Two electrons in a prolate quantum dot

Two electrons in a trap with frequencies 1.2, 1.2 and 1 have the relative Hamiltonian H = p² + ¼[1.44(x² + y²) + z²] + λ/r on ℝ³, in oscillator units, with λ = 4. E₁ ≤ E₂ ≤ … are its triplet levels that are odd in z, with angular momentum 0 about that axis.

Bounds, including ρ, are rounded outwards (lower ones down, upper ones up). Gaps come from the printed numbers.

At λ = 0, the levels (i + ½) + 1.2(j + 1), with i odd and j = 0, 2, …, begin with 2.7 at (1, 0), 4.7 at (3, 0), 5.1 at (1, 2), 6.7 at (5, 0) and 7.1 at (3, 2). The tangent 4/r ≥ 6/2.51 − 2r²/2.51³ takes 0.5059 off each squared trap frequency, leaving modes 0.7029 and 0.9665. So E₁ ≥ 4.411 from 2.3904 + 1.5 × 0.7029 + 1 × 0.9665 and E₂ ≥ 5.817 from 2.3904 + 3.5 × 0.7029 + 1 × 0.9665.

Trial functions are rᵏ Y(l, m = 0) exp(−0.275r²), with θ the angle from the z axis and |l| ≤ k ≤ D. H sends rᵏ to [l(l + 1) − k(k + 1)]rᵏ⁻² + λrᵏ⁻¹ + (1.1k + 1.65)rᵏ + (0.0575 − 0.11 cos²θ)rᵏ⁺², and between l = 1, 3 and 5, cos²θ has diagonal 3/5, 23/45, 59/117 and couplings √(12/175) and √(400/6237).

Levels rise with λ, and if Eₙ₊₁ ≥ ρ, a state with mean η < ρ and variance σ² proves Eₙ ≥ η − σ²/(ρ − η). So start from E₅ ≥ 7.1, and raise λ while the Ritz value of E₄ (D = 28) stays under that.
λ | Ritz values just below η | η − σ²/(ρ − η) | from here on
0.9 | 3.18, 5.09, 5.49 | 7.0441 − (1.1×10⁻²⁵)/(7.1 − 7.0441) | E₄ ≥ 7.044

At λ = 4, take ρ = 7.044. On the lowest three Ritz vectors, each negative eigenvalue μ of H − ρ against (H − ρ)² gives one of Lehmann's lower bounds ρ + 1/μ, from E₃ down. E₁'s gap is relative to its Coulomb shift 1.97.
D | functions | E₃ | E₂ | E₁ | σ² for E₁ | gap | time
4 | 6 | [6.54, 6.81] | [6.20, 6.35] | [4.66761, 4.66837] | 0.0016 | 0.039% | 7 ms
6 | 12 | [6.7860, 6.7908] | [6.3008, 6.3050] | [4.6679469, 4.6679544] | 1.8×10⁻⁵ | 0.00038% | 10 ms
8 | 20 | [6.790501, 6.790551] | [6.304193, 6.304253] | [4.667951315, 4.667951369] | 1.3×10⁻⁷ | 2.7×10⁻⁶% | 20 ms
For E₁ alone, ρ = 5.817 would have served too. E₁'s trial state has weights 0.9849, 0.0150, 0.0001 in l = 1, 3, 5, and under 0.0001 in each other l.